# Turning a rounded numerical certificate into a proof: two empty orbitals and one lone pair of the molecule [NH2][MgH]

The molecule H₃MgN (SMILES [NH2][MgH]). It lies in the xy plane. We keep 2 electrons in 3 localized RHF/6-31G* orbitals, and freeze the other 20. Filled in the mean field: 1 = pz(N). Empty: 2 = p(Mg), 3 = pz(Mg).

H = Σ h_pq E_pq + ½ Σ (pq|rs) (E_pq E_rs − δ_qr E_ps), where E_pq = a†_p↑ a_q↑ + a†_p↓ a_q↓. It is defined by these rounded integrals, in units of 10 millihartree, with h_pq = h_qp and (pq|rs) = (qp|rs) = (rs|pq). Any others are zero.
h11 = −91, h22 = −32, h33 = −33, h13 = 10
(11|11) = 57, (11|22) = 21, (11|33) = 25, (22|22) = 26, (22|33) = 23, (33|33) = 25
(13|13) = 4, (23|23) = 1
(11|13) = −10

Proved bounds are rounded outwards, and the gaps between them come from the printed numbers. Means, estimates and other approximate numbers below are rounded one at a time, so a list of them can miss its exact total in the last digit, and one that shows as zero may just be small.

Let E be the lowest energy of 2 electrons with total spin 0. A numerical solver can find a sum of squares that nearly equals H − L, but its output is inexact, so it proves nothing as it stands. The aim is to repair it while giving up as little of L as possible. We keep very few digits here, so that the cost of each step shows.

## A trial state

H is small enough to diagonalize numerically, so we use the ground state and its energy to choose a short trial state, allowing up to nine configurations and 30 determinants in all. For an upper bound, mix these configurations, where |200⟩ means a†_1↑ a†_1↓ acting on the vacuum, and so on:
φ1 = |200⟩
φ2 = |002⟩
The determinant |200⟩ has the energy −2·91 + 57 = −125. By the Slater–Condon rules, the lower triangle of ⟨φi|H + 125|φj⟩ is
φ1: 0
φ2: 4, 84
Take ψ = 20 φ1 − φ2. Then ⟨ψ|H + 125|ψ⟩ = −76 and ⟨ψ|ψ⟩ = 401, so E ≤ −125 − 76/401 ≤ −125.18.

## The solver's answer

Let e_pqrs = E_pq E_rs − δ_qr E_ps, n_p = E_pp and T_pq = E_pq + E_qp, with numbers in place of subscripts, as in e1123, let N count the electrons, and let S² be the square of their total spin. P_pp = a_p↓ a_p↑ and P_pq = a_q↓ a_p↑ + a_p↓ a_q↑ remove singlet pairs. R_pq = (√2 a_q↑ a_p↑, a_q↓ a_p↑ + a_q↑ a_p↓, √2 a_q↓ a_p↓) removes a triplet pair. S_pq = ½ a_p† σ a_q, with σ the Pauli matrices, is a spin vector. Products of vectors are summed over their components. We give the solver a small penalty, refined over three runs, that favours using fewer operators. The solver says that H − L ≈ Σ G_XY X†Y + Z, with L = −125.21, where
Z = (N − 2)(−23.8 + 10.1 n1 + 10.9 n2 + 12.3 n3 − 0.7 T13)
vanishes on the states in question. G should be positive semidefinite, which would make the first part a sum of squares. It has these blocks, shown by their lower triangles.

Block 1:
P22: 0.5
P33: 0.5, 0.4

Block 2:
R13: 1.4

Block 3:
P11†: 37
P33†: 1.6, 0.1
P13†: −8.1, −0.4, 1.8

Block 4:
R13†: 6.2

Block 5:
n1: 0
E13: −0.2, 13.1
n2: 0, 0.7, 1.8
E31: 0, 0.7, 0, 0
n3: 0, 0.4, −0.1, 0, 0

Block 6:
E23: 0.1
E32: 0.3, 0.9

Block 7:
S11: 0.1
S13: 1.4, 13.6
S31: −0.1, −0.7, 0
S33: −0.1, −1, 0, 0.1

## What is wrong with it

First, the identity isn't exact. To find the error ε = H − L − Z − Σ G X†Y, put everything in normal order, using
P_pr†P_qs = e_pqrs + e_psrq, halved for each P with two equal indices
R_pr†R_qs = e_pqrs − e_psrq
E_qp†E_rs = e_pqrs + δ_qr E_ps
S_qp†S_rs = ¾ δ_qr E_ps − ¼ e_pqrs − ½ e_psrq
The adjoints of P and R give the same two-electron terms, along with one-electron terms and constants from their commutators. An operator and its adjoint have the same mean in a real state, so we count them together. For example, here are a few coefficients in H, less those in Z and in each block that has them:
e1111: 28.5 − 10.1 − 18.5 + 0.075 = −0.025
e1113: −20 + 1.4 + 16.2 + 0.4 + 1.95 = −0.05
e1133: 25 − 22.4 − 1.4 − 1.8 − 6.2 + 6.75 = −0.05
e1313: 4 − 1.6 − 1.4 − 1.05 = −0.05
e3333: 12.5 − 12.3 − 0.2 − 0.05 + 0.075 = 0.025
Altogether,
ε = −0.29 + 0.225 E11 − 0.1 E13 + 0.125 E33 − 0.025 e1111 − 0.05 e1113 − 0.05 e1133 − 0.05 e1313 − 0.1 e1333 + 0.05 e2222 − 0.1 e2323 + 0.025 e3333

Second, an optimal G has eigenvalues at zero, and rounding pushes some of them below it. The blocks' lowest eigenvalues, rounded down and checked exactly, are −0.053, 1.4, −0.021, 6.2, −0.058, 0 and −0.081.

## The crudest repair

The mean of each E is at most 2 in size, and that of each e at most 4. Adding up the sizes of the coefficients gives ε ≥ −0.29 − 2·0.45 − 4·0.45 = −2.99. A block whose lowest eigenvalue is −η is at least −η Σ X†X, and each X†X is at most its largest eigenvalue:
block 1: Σ X†X ≤ 1 + 1 = 2
block 3: Σ X†X ≤ 1 + 1 + 2 = 4
block 5: Σ X†X ≤ 4 + 2 + 4 + 2 + 4 = 16
block 7: Σ X†X ≤ 0.75 + 1.5 + 1.5 + 0.75 = 4.5
So E ≥ −125.21 − 2.99 − 2·0.053 − 4·0.021 − 16·0.058 − 4.5·0.081 = −129.6825.

## Using the number of pairs

That allows every term of ε to be as bad as the limits of 2 and 4 permit, all at once, although its mean in ψ is only about 0.11. A better way is to treat ε like a Hamiltonian. For a fixed number of particles it is a constant plus a sum over pairs, with its one-particle part shared among each particle's partners. So it is at least that constant, plus the number of singlet pairs times the lowest singlet eigenvalue of that two-particle matrix, and the same for triplets. Here the electrons form 1 singlet and 0 triplet pairs, and the 4 holes 3 and 3. With the eigenvalues rounded down,
by electrons, ε ≥ −0.29 + 0.035 = −0.255
by holes, ε ≥ 0.31 − 3·0.139 − 3·0.1 = −0.407

The same method applies to the sum of the terms −η Σ X†X, whose mean in ψ is about −0.49. By electrons, it is at least −0.084 − 0.46 = −0.544. By holes, it is at least −0.802 − 3·0.037 + 3·0.073 = −0.694. So E ≥ −125.21 − 0.255 − 0.544 = −126.009.

## Letting the pair blocks absorb the errors

An error only matters in the directions where G is nearly zero. Elsewhere G can absorb it for nothing. The blocks of P and R are themselves a two-particle matrix for electrons, and those of their adjoints are one for holes. So add ε, and the terms −η Σ X†X of all the other blocks, to one of these before taking its lowest eigenvalues.
With blocks 1 and 2, by electrons, the sum is at least −0.374 − 0.262 = −0.636.
With blocks 3 and 4, by holes, the sum is at least −0.492 − 3·0.131 − 3·0.019 = −0.942.
So E ≥ −125.21 − 0.636 = −125.846.
We try the remaining repairs only by electrons.

## Raising only the cheap diagonal entries

Adding η to every diagonal entry of a block costs η times the mean of Σ X†X. It may be cheaper to raise only the entries that its negative directions need, and among those to prefer an X†X with a small mean in ψ.
In block 3 the means are about 0.00, 1.00 and 0.00. Adding 0.06 for P13† makes it positive.
In block 5 the means are about 3.99, 0.00, 0.00, 2.00 and 0.01. Adding 0.02 for n1, 0.06 for E31 and 0.15 for n3 makes it positive.
In block 7 the means are about 0.00, 0.00, 1.50 and 0.00. Adding 0.14 for S11, 0.07 for S31 and 0.15 for S33 makes it positive.
With these in place of the terms in η, the sum by electrons is at least −0.41 − 0.299 = −0.709. So E ≥ −125.21 − 0.709 = −125.919.

## Writing out the squares instead

Another way to make a block positive is to write it as explicit squares. Complete the square on its largest diagonal entry, round the coefficients, and repeat until only rounding errors are left. Squares are positive however they are rounded, and what is left of the block joins ε.
block 3: 37|P11† + 0.04 P33† − 0.22 P13†|²
block 5: 13.1|E13 − 0.02 n1 + 0.05 n2 + 0.05 E31 + 0.03 n3|² + 1.77|n2 + 0.01 n1 − 0.02 E31 − 0.07 n3|²
block 7: 13.6|S13 + 0.1 S11 − 0.05 S31 − 0.07 S33|²
With no terms in η, the sum by electrons is then at least −0.2308 − 0.033 = −0.2638. So E ≥ −125.21 − 0.2638 = −125.4738.

## What each repair costs

| repair | loss from L, in millihartree |
| --- | --- |
| adding up the sizes | 44.7 |
| counting pairs | 7.99 |
| absorbing the errors | 6.36 |
| raising only the cheap entries | 7.09 |
| writing out the squares | 2.64 |

## Result

So, rounding outwards, −125.48 ≤ E ≤ −125.18 is proved for this Hamiltonian. The window is 0.30 wide (about 3.0 millihartree). Diagonalizing in floating point gives E ≈ −125.21, which isn't part of the proof.

# The same method for 3 electrons in 4 orbitals of the radical cation of methyl isocyanate with its C1–N bond stretched to 2.80 Å

C₂H₃NO⁺, the radical cation of methyl isocyanate (SMILES CN=C=O, with its heavy atoms numbered from the left), with its C1–N bond stretched from 1.35 to 2.80 Å. Its heavy atoms lie in the xy plane. Bond lengths in Å: C1–H6 1.11. We keep 3 electrons in 4 localized ROHF/6-31G orbitals of the doublet, and freeze the other 26. Filled in the mean field: 1 = σ(C1–H6). Half filled: 2 = pz(N) − pz(O). Empty: 3 = p(C1), 4 = σ*(C1–H6). Only the repulsion integrals that round to at least 20 millihartree in size are kept, and the mean field of the others is included in h.

H = Σ h_pq E_pq + ½ Σ (pq|rs) (E_pq E_rs − δ_qr E_ps), where E_pq = a†_p↑ a_q↑ + a†_p↓ a_q↓. It is defined by these rounded integrals, in units of 10 millihartree, with h_pq = h_qp and (pq|rs) = (qp|rs) = (rs|pq). Any others are zero.
h11 = −186, h22 = −102, h33 = −138, h44 = −100, h34 = 7
(11|11) = 70, (11|22) = 16, (11|33) = 50, (11|44) = 63, (22|22) = 55, (22|33) = 20, (22|44) = 15, (33|33) = 62, (33|44) = 46, (44|44) = 64
(13|13) = 4, (14|14) = 16, (34|34) = 3
(33|13) = −2, (33|14) = 12, (44|14) = −4
(13|34) = 3

Let E be the lowest energy of 3 electrons with total spin 1/2.

## A trial state

H is small enough to diagonalize numerically, so we use the ground state and its energy to choose a short trial state, allowing up to nine configurations and 30 determinants in all. For an upper bound, mix these configurations, where |2↑00⟩ means a†_1↑ a†_1↓ a†_2↑ acting on the vacuum, and so on:
φ1 = |2↑00⟩
φ2 = |0↑02⟩
φ3 = |0↑20⟩
The determinant |2↑00⟩ has the energy −2·186 − 102 + 70 + 2·16 = −372. By the Slater–Condon rules, the lower triangle of ⟨φi|H + 372|φj⟩ is
φ1: 0
φ2: 16, 164
φ3: 4, 3, 96
Take ψ = 50 φ1 − 5 φ2 − 2 φ3. Then ⟨ψ|H + 372|ψ⟩ = −4256 and ⟨ψ|ψ⟩ = 2529, so E ≤ −372 − 4256/2529 ≤ −373.68.

## The solver's answer

Here we let the solver use only one-electron operators and the P and R. The solver says that H − L ≈ Σ G_XY X†Y + Z, with L = −373.72, where
Z = (N − 3)(−124.6 + 32.3 n1 − 6.2 n2 + 25.2 n3 + 30.9 n4 − 0.1 T13 + 1.2 T14 + 1.6 T34)
vanishes on the states in question. G should be positive semidefinite, which would make the first part a sum of squares. It has these blocks, shown by their lower triangles.

Block 1:
P11: 0.5
P33: 2.4, 11.4
P44: 4.3, 20, 35.2
P13: −0.4, −2, −3.5, 0.3
P14: −0.5, −2.6, −4.5, 0.4, 0.6
P34: −0.3, −1.4, −2.5, 0.2, 0.3, 0.2

Block 2:
P22: 47.3

Block 3:
R13: 0
R14: 0.3, 11.6
R34: 0, −0.4, 0

Block 4:
n1: 2.5
E13: 0, 7.3
E14: 0.6, 1.8, 35.3
n2: −5.1, 0, −1, 10.1
E31: 0, 0.3, −0.2, 0, 0
n3: −0.2, −0.1, 2.3, 0.5, 0, 0.2
E34: −1.7, 0.7, 0.3, 3.3, 0, 0.3, 1.6
E41: 0.1, 0.1, 3.4, −0.1, 0, 0.2, 0, 0.3
E43: 2.5, −1.9, −0.9, −5, −0.1, −0.5, −2.8, 0, 5
n4: 2.4, −0.2, 0.2, −4.8, 0, −0.3, −1.7, 0, 2.6, 2.3

Block 5:
S11: 0.2
S13: −0.7, 15
S14: 1.9, 5.7, 34.2
S31: 0, −0.6, 0, 0
S33: −0.1, −0.2, −1.6, 0, 0.2
S34: 0.4, −7.2, −2.8, 0.3, 0.1, 3.5
S41: −0.2, −0.5, −3.3, 0, 0.1, 0.3, 0.3
S43: 0.8, −15.8, −6, 0.7, −0.1, 7.7, 0.6, 17.7
S44: 0, 3.2, 1.2, −0.1, −1.6, −1.5, 0, 1.6, 25.2

## What is wrong with it

First, the identity isn't exact.
For example, here are a few coefficients in H, less those in Z and in each block that has them:
e1134: −3.2 − 0.8 − 0.6 − 1.6 + 6.3 = 0.1
e1144: 63 − 63.2 − 0.6 − 11.6 − 4.8 + 17.25 = 0.05
e1344: 0.2 − 0.6 + 0.8 + 0.4 − 0.65 = 0.15
e1433: 24 − 2.4 − 0.4 − 5 − 16.25 = −0.05
e3333: 31 − 25.2 − 5.7 − 0.2 + 0.15 = 0.05
Altogether,
ε = −0.08 + 0.025 E11 − 0.25 E13 + 0.3 E14 + 0.1 E22 − 0.175 E33 − 0.1 E34 + 0.025 E44 + 0.1 e1111 − 0.05 e1113 − 0.25 e1114 + 0.1 e1122 + 0.05 e1133 + 0.1 e1134 + 0.05 e1144 + 0.1 e1313 + 0.05 e1314 + 0.2 e1322 + 0.05 e1331 + 0.1 e1333 + 0.15 e1334 + 0.25 e1341 + 0.25 e1343 + 0.15 e1344 − 0.05 e1414 − 0.2 e1422 − 0.05 e1433 + 0.25 e1434 + 0.025 e1441 − 0.05 e2222 + 0.2 e2234 − 0.1 e2244 + 0.05 e3333 + 0.1 e3344 + 0.15 e3434 − 0.1 e3443 + 0.15 e3444 + 0.1 e4444

Second, an optimal G has eigenvalues at zero, and rounding pushes some of them below it. The blocks' lowest eigenvalues, rounded down and checked exactly, are −0.115, 47.3, −0.022, −0.131 and −0.093.

## The crudest repair

Adding up the sizes of the coefficients gives ε ≥ −0.08 − 2·0.975 − 4·3.575 = −16.33. A block whose lowest eigenvalue is −η is at least −η Σ X†X, and each X†X is at most its largest eigenvalue:
block 1: Σ X†X ≤ 1 + 1 + 1 + 2 + 2 + 2 = 9
block 3: Σ X†X ≤ 6 + 6 + 6 = 18
block 4: Σ X†X ≤ 4 + 2 + 2 + 4 + 2 + 4 + 2 + 2 + 2 + 4 = 28
block 5: Σ X†X ≤ 0.75 + 1.5 + 1.5 + 1.5 + 0.75 + 1.5 + 1.5 + 1.5 + 0.75 = 11.25
So E ≥ −373.72 − 16.33 − 9·0.115 − 18·0.022 − 28·0.131 − 11.25·0.093 = −396.19525.

## Using the number of pairs

That allows every term of ε to be as bad as the limits of 2 and 4 permit, all at once, although its mean in ψ is only about 0.47. A better way is to treat ε like a Hamiltonian. Here the electrons form 1.5 singlet and 1.5 triplet pairs, and the 5 holes 4 and 6. With the eigenvalues rounded down,
by electrons, ε ≥ −0.08 − 1.5·0.271 − 1.5·0.134 = −0.6875
by holes, ε ≥ 1.12 − 4·0.374 − 6·0.337 = −2.398

The same method applies to the sum of the terms −η Σ X†X, whose mean in ψ is about −1.57. By electrons, it is at least −1.5·0.955 − 1.5·0.367 = −1.983. By holes, it is at least −3.527 − 4·0.154 + 6·0.197 = −2.961. So E ≥ −373.72 − 0.6875 − 1.983 = −376.3905.

## Letting the pair blocks absorb the errors

The blocks of P and R are themselves a two-particle matrix for electrons, and those of their adjoints are one for holes. So add ε, and the terms −η Σ X†X of all the other blocks, to one of these before taking its lowest eigenvalues.
With blocks 1, 2 and 3, by electrons, the sum is at least −0.08 − 1.5·0.941 − 1.5·0.487 = −2.222.
So E ≥ −373.72 − 2.222 = −375.942.

## Raising only the cheap diagonal entries

In block 4 the means are about 3.95, 0.00, 0.02, 1.00, 1.98, 0.01, 0.02, 1.98, 0.00 and 0.04. Adding 0.12 for n1, 0.06 for E31, 0.42 for n3, 0.41 for E34, 0.13 for E41 and 0.03 for n4 makes it positive.
In block 5 the means are about 0.00, 0.00, 0.01, 1.48, 0.00, 0.01, 1.48, 0.00 and 0.00. Adding 0.25 for S11, 0.24 for S13, 0.06 for S31, 0.12 for S33, 0.1 for S34, 0.06 for S41 and 0.06 for S43 makes it positive.
With these in place of the terms in η, the sum by electrons is at least −0.08 − 1.5·1.352 − 1.5·0.616 = −3.032. So E ≥ −373.72 − 3.032 = −376.752.

## Writing out the squares instead

block 4: 35.3|E14 + 0.02 n1 + 0.05 E13 − 0.03 n2 − 0.01 E31 + 0.07 n3 + 0.01 E34 + 0.1 E41 − 0.03 E43 + 0.01 n4|² + 10.1|n2 − 0.5 n1 + 0.01 E13 + 0.06 n3 + 0.33 E34 − 0.5 E43 − 0.48 n4|² + 7.21|E13 + 0.04 E31 − 0.03 n3 + 0.09 E34 − 0.01 E41 − 0.25 E43 − 0.02 n4|² + 1.99|E43 − 0.02 E31 − 0.09 n3 − 0.48 E34 + 0.04 E41 + 0.08 n4|²
block 5: 34.2|S14 + 0.06 S11 + 0.17 S13 − 0.05 S33 − 0.08 S34 − 0.1 S41 − 0.18 S43 + 0.04 S44|² + 25.1|S44 + 0.12 S13 − 0.06 S33 − 0.06 S34 + 0.01 S41 + 0.07 S43|² + 16.5|S43 + 0.07 S11 − 0.91 S13 + 0.04 S31 − 0.02 S33 + 0.44 S34|²
With no terms in η, the sum by electrons is then at least −0.08 − 1.5·0.696 − 1.5·0.422 = −1.757. So E ≥ −373.72 − 1.757 = −375.477.

## What each repair costs

| repair | loss from L, in millihartree |
| --- | --- |
| adding up the sizes | 225 |
| counting pairs | 26.7 |
| absorbing the errors | 22.2 |
| raising only the cheap entries | 30.3 |
| writing out the squares | 17.6 |

## Result

So, rounding outwards, −375.48 ≤ E ≤ −373.68 is proved for this Hamiltonian. The window is 1.80 wide (about 18 millihartree). Diagonalizing in floating point gives E ≈ −373.70, which isn't part of the proof.